Ground-state bootstrap of a double well coupled to two harmonic modes

On the whole of ℝ³, with ħ = 1, H = ½(p_x² + p_y² + p_z²) + V and
  V = 0.25(x² − 3)² + (y − x²/2)² + 0.25z² + 0.5x²z².
Bound the ground energy E₀ on both sides.

Bounds, including derived ones, are rounded outwards (lower ones down, upper ones up). Widths and growth factors come from the printed numbers, and keep two significant digits.

Expanded, V = 0.5x⁴ + 0.5x²z² − x²y − 1.5x² + y² + 0.25z² + 2.25. The ground state is invariant under z → −z and x → −x. The partial derivatives of V are
  V_x = 2x³ + xz² − 2xy − 3x
  V_y = −x² + 2y
  V_z = x²z + 0.5z
Stationarity, ⟨[H, O]⟩ = 0, gives
  O = xp_x: ⟨p_x²⟩ = 2⟨x⁴⟩ + ⟨x²z²⟩ − 2⟨x²y⟩ − 3⟨x²⟩
  O = yp_y: ⟨p_y²⟩ = −⟨x²y⟩ + 2⟨y²⟩
  O = zp_z: ⟨p_z²⟩ = ⟨x²z²⟩ + 0.5⟨z²⟩
  O = p_y: −⟨x²⟩ + 2⟨y⟩ = 0
So E₀ = ⟨ε⟩, with ε = 1.5x⁴ + 1.5x²z² − 2.5x²y − 3x² + 2y² + 0.5z² + 2.25.

Every state has ⟨O†O⟩ ≥ 0, and the ground state also has ⟨O†[H, O]⟩ ≥ 0, as O cannot lower its energy. For O = ∂_x + W, with a polynomial W, these are ⟨P⟩ ≥ 0 and ⟨N⟩ ≥ 0, where
  P = xV_x + W² − W_x, N = ½V_xx − 2WV_x + 0.5|∇W|², and likewise in the other variables.

From below:
  O = ∂_x + 0.2x: P₁ = 2x⁴ + x²z² − 2x²y − 2.96x² − 0.2
  O = ∂_y + 1.4y − 0.7x²: P₂ = 0.49x⁴ − 2.96x²y + 3.96y² − 1.4
  O = ∂_z + 0.7z: P₃ = x²z² + 0.99z² − 0.7
  ε − 0.5P₁ − 0.5P₂ − 0.5P₃ = 0.255x⁴ + 0.5x²z² − 0.02x²y − 1.52x² + 0.02y² + 0.005z² + 3.4
This equals 1 + 0.005z² + 0.5x²z² + vᵀGv, where the positive pivots of G's Gaussian elimination show that it is a sum of squares:
  v = (y, x², 1), G = [0.02, −0.01, 0; −0.01, 0.255, −0.76; 0, −0.76, 2.4], pivots ≈ 0.020, 0.25, 0.090
Hence E₀ ≥ 1.

From above:
  O = ∂_x + 1.9x: N₄ = −7.6x⁴ − 3.8x²z² + 7.6x²y + 14.4x² + 0.5z² − y + 0.305
  O = ∂_y + 1.4y: N₅ = 2.8x²y − 5.6y² + 1.98
  O = ∂_z + 1.2z: N₆ = −2.4x²z² + 0.5x² − 1.2z² + 0.97
  −ε − 0.2N₄ − 0.36N₅ − 0.5N₆ − 0.1V_y = 0.02x⁴ + 0.46x²z² − 0.028x²y − 0.03x² + 0.016y² − 3.5088
This equals −3.56 + 0.46x²z² + vᵀGv:
  v = (y, x², 1), G = [0.016, −0.014, 0; −0.014, 0.02, −0.015; 0, −0.015, 0.0512], pivots ≈ 0.016, 0.0078, 0.022
Hence E₀ ≤ 3.56.

Give weight 1 to x and z and weight 2 to y and each momentum. Both conditions, for all O up to a total weight, and stationarity, for products of two such O, form a semidefinite program in the moments. Its least and greatest ⟨H⟩ bound E₀, and its duals are checked exactly. The width between the bounds is relative to the zero-point energy, E₀ − min V ≈ 2.83.

constraints | free moments | lower | upper | width | seconds
⟨V⟩ with position moments only | 9 | 0 | none | — | 0.07
weight 2, without ⟨O†[H, O]⟩ ≥ 0 | 8 | 1.10 | none | — | 0.1
weight 2 (10 operators) | 8 | 1.10 | 3.50 | 0.85 | 0.2
weight 3 (22 operators) | 21 | 2.72 | 3.18 | 0.16 | 0.3
weight 4 (49 operators) | 41 | 2.8228 | 2.877 | 0.019 | 1
weight 5 (91 operators) | 84 | 2.82527 | 2.8273 | 7.2×10⁻⁴ | 7
weight 6 (168 operators) | 137 | 2.8254538 | 2.82545566 | 6.6×10⁻⁷ | 63

Trial states give E₀ ≤ 3.01 (Hartree product) and E₀ ≤ 2.8254584 (34 oscillator states a variable). The bootstrap's upper bound passes the first at weight 4.

With constraints left out at weight 5, each bound's distance from the opposite end of the best interval, [2.8254538, 2.82545566], grows by the factor in brackets:

restriction | lower | upper
no product of two momenta | 2.8214 (×22) | 2.893 (×37)
no O above weight 2 mixes variables | 2.737 (×480) | 3.04 (×120)
⟨O†O⟩ only without momenta | 2.8240 (×7.8) | 2.848 (×12)
⟨O†[H, O]⟩ ≥ 0 only to weight 4, stationarity kept | 2.8228 (×14) | 2.877 (×28)
no O of weight 5 acts on y | 2.82466 (×4.3) | 2.864 (×21)

The same constraints bound other means. The further columns are uncertified.

mean of | certified at weight 5 | a loose optimum at weight 2, without ⟨O†[H, O]⟩ ≥ 0 | Hartree product state
y | [0.8112, 0.8150] | 1.51 | 0.71
x² | [1.6224, 1.6299] | 3.027 | 1.42
y² | [1.1692, 1.1754] | 2.64 | 0.85
z² | [0.37341, 0.37424] | 0.71 | 0.36
x²y² | [2.638, 2.660] | not fixed | 1.21
y²z² | [0.3825, 0.3839] | not fixed | 0.31
x²z² | [0.5120, 0.5139] | 0 within 10⁻⁴ | 0.51
x⁴ | [4.307, 4.335] | 9.164 | 3.23
p_x² | [0.8099, 0.8190] | 0.083 | 0.72

The loose optimum has ⟨x⁴⟩/⟨x²⟩² = 1.00, as if |x| took a single value, while the true ratio is in [1.621, 1.647]. O = x + 0.14xy − 0.11x³ − 0.03xz² has zero mean, ⟨O[H, O]⟩ ≤ 0.2543 and ⟨O²⟩ ≥ 1.1972, so E₁ − E₀ ≤ 0.213 (diagonalization gives 0.179). The harmonic approximation min V + ½Σω, with min V ≈ 0 and ω ≈ 0.96, 1.87, 3.62, gives 3.225, which is provably too high.